Stability against breakup of t t d̄ π⁻

Four point charges move in continuous three-dimensional space, with H = Σ pᵢ²/2mᵢ + Σᵢ<ⱼ qᵢqⱼ/rᵢⱼ and ħ = 1. Particles 1 to 4 are t, t, d̄, π⁻, with charges +1, +1, −1, −1 and masses 26.58, 26.58, 17.75, 1.321 in muon masses, so that energies are in muonic hartree. Only Coulomb forces act, and nothing decays. E is the bottom of the spectrum, at zero total momentum, with identical particles symmetric in space. Labels such as 13 name groups of particles. Is there a bound state, and by how much?

All bounds are rounded outwards (lower ones down, upper ones up), with T and the required −V rounded up. Percentages come from the printed numbers and, except the first trial function's, are rounded down.

By the HVZ theorem the continuum starts at the lowest breakup into two fragments. A trial energy proves binding only against lower bounds on those. A fragment with no attraction counts as 0, and a pair with attraction −g/r and ν = 1/mᵢ + 1/mⱼ has −g²/(2ν). Triples are bounded below by a verified local energy (Barta) or by their pairs. Upper bounds come from Gaussians or from their own breakups. Rounded outwards:
13 (t d̄), 23: g = 1, ν = 1/26.58 + 1/17.75, energy [−5.3214, −5.3213]
14 (t π⁻), 24: g = 1, ν = 1/26.58 + 1/1.321, energy [−0.6293, −0.6292]
123 (t t d̄): [−5.6303, −5.6030], at least 5.2% below its pair 13
124 (t t π⁻): [−0.7102, −0.7083], at least 12% below its pair 14
134 (t d̄ π⁻), 234: [−5.3290, −5.3213], not shown to be below its pair 13

The breakups, up to symmetry, are:
fragments | their charges | energy
13 + 24 | 0, 0 | [−5.9507, −5.9505]
123 + 4 | +1, −1 | [−5.6303, −5.6030]
134 + 2 | −1, +1 | [−5.3290, −5.3213]
124 + 3 | +1, −1 | [−0.7102, −0.7083]
12 + 34 | +2, −2 | 0
The lowest is 13 + 24.

A first trial function is exp(−Σ aᵢⱼrᵢⱼ²), with a₁₃ = a₂₃ = 13, a₁₄ = a₂₄ = 0.23 and the rest zero. Its kinetic energy is (3/2)Σaν ≈ (3/2)(2 × 13 × 0.09396 + 2 × 0.23 × 0.7946) ≈ 4.21. Each ⟨1/r⟩ is √(8/(πΩ)), where Ω is the pair's resistance in a network of conductances aᵢⱼ: Ω₁₂ = 0.1512, Ω₁₃ = Ω₂₃ = 0.07625, Ω₁₄ = Ω₂₄ = 2.212, Ω₃₄ = 2.212. The potential energy is 4.104 − 2 × 5.779 − 2 × 1.073 + 1.073 ≈ −8.53. The total, about −4.32, is 27% short of −5.9507.

Sums of such Gaussians, symmetrized and with every aᵢⱼ locally optimized as a random search adds terms, under a growing cap on their widths, give in ball arithmetic the upper bounds U. Margins are relative, and rounded down.
Gaussians | U | margin below −5.9507 | seconds
1 | −5.22 | −12.3% | 0.05
3 | −5.94 | −0.180% | 0.2
8 | −6.17 | 3.68% | 0.8
20 | −6.2257 | 4.62% | 2.6
60 | −6.2375 | 4.81% | 6.9
200 | −6.2382 | 4.83% | 24

U first passes −5.9507 with eight Gaussians. The system is bound, by at least 0.287. A separate splitting of H into triples gives E ≥ −6.786, so the binding energy is at most 0.836.

In the last trial state (⟨1/r⟩ is rounded so as to raise the energy, and ⟨r⟩ is uncertified):
pairs | qᵢqⱼ | ⟨1/r⟩ | ⟨r⟩ | ⟨r⟩ of the pair alone
12 | +1 | 3.4494 | 0.377 | –
13, 23 | −1 | 7.3301 | 0.247 | 0.141
14, 24 | −1 | 1.2196 | 1.20 | 1.19
34 | +1 | 1.1738 | 1.22 | –
Its potential energy is thus V ≤ −12.476, and its kinetic energy is found to be T ≤ 31.285/m₁ + 31.285/m₂ + 58.160/m₃ + 0.80278/m₄. For other masses the same state, best dilated, gives E ≤ −V²/(4T). That proves binding if it's below each breakup whose fragments don't have opposite charges, since a 1/r tail binds any that do. For example:
change | T | E ≤ | those breakups ≥ | verdict
m₁ × 0.8 | 6.5327 | −5.956 | −5.944 (14 + 23) | bound
m₁ × 1.25 | 6.0030 | −6.482 | −6.414 (13 + 24) | bound
m₃ × 0.8 | 7.0576 | −5.513 | −5.257 (13 + 24) | bound
m₃ × 1.25 | 5.5831 | −6.969 | −6.676 (13 + 24) | bound
m₄ × 0.8 | 6.3903 | −6.089 | −5.830 (13 + 24) | bound
m₄ × 1.25 | 6.1169 | −6.361 | −6.099 (13 + 24) | bound
m₁ and m₂ × 0.8 | 6.8269 | −5.699 | −5.460 (13 + 24) | bound
m₁ and m₂ × 1.25 | 5.7676 | −6.746 | −6.420 (13 + 24) | bound
At the original masses it's enough that −V ≥ 12.186 > √(4 × 6.2384 × 5.9507). The repulsions add up to at most 4.624 and can only raise thresholds, so they could all be 6.2% stronger.

Suppose that only one level of the trial state's symmetry lay below ρ = −5.9507, which isn't proved. With the state's variance of 0.797 and ρ − U ≥ 0.287, Temple's inequality would give E ≥ −6.238269 − 0.797/0.287 ≥ −9.02, no better than −6.786. A further calculation, which weights the residual by the inverse kinetic energy (Lehmann and Goerisch), would give −6.23944. Without the hypothesis, this shows only that some level lies between that value and ρ.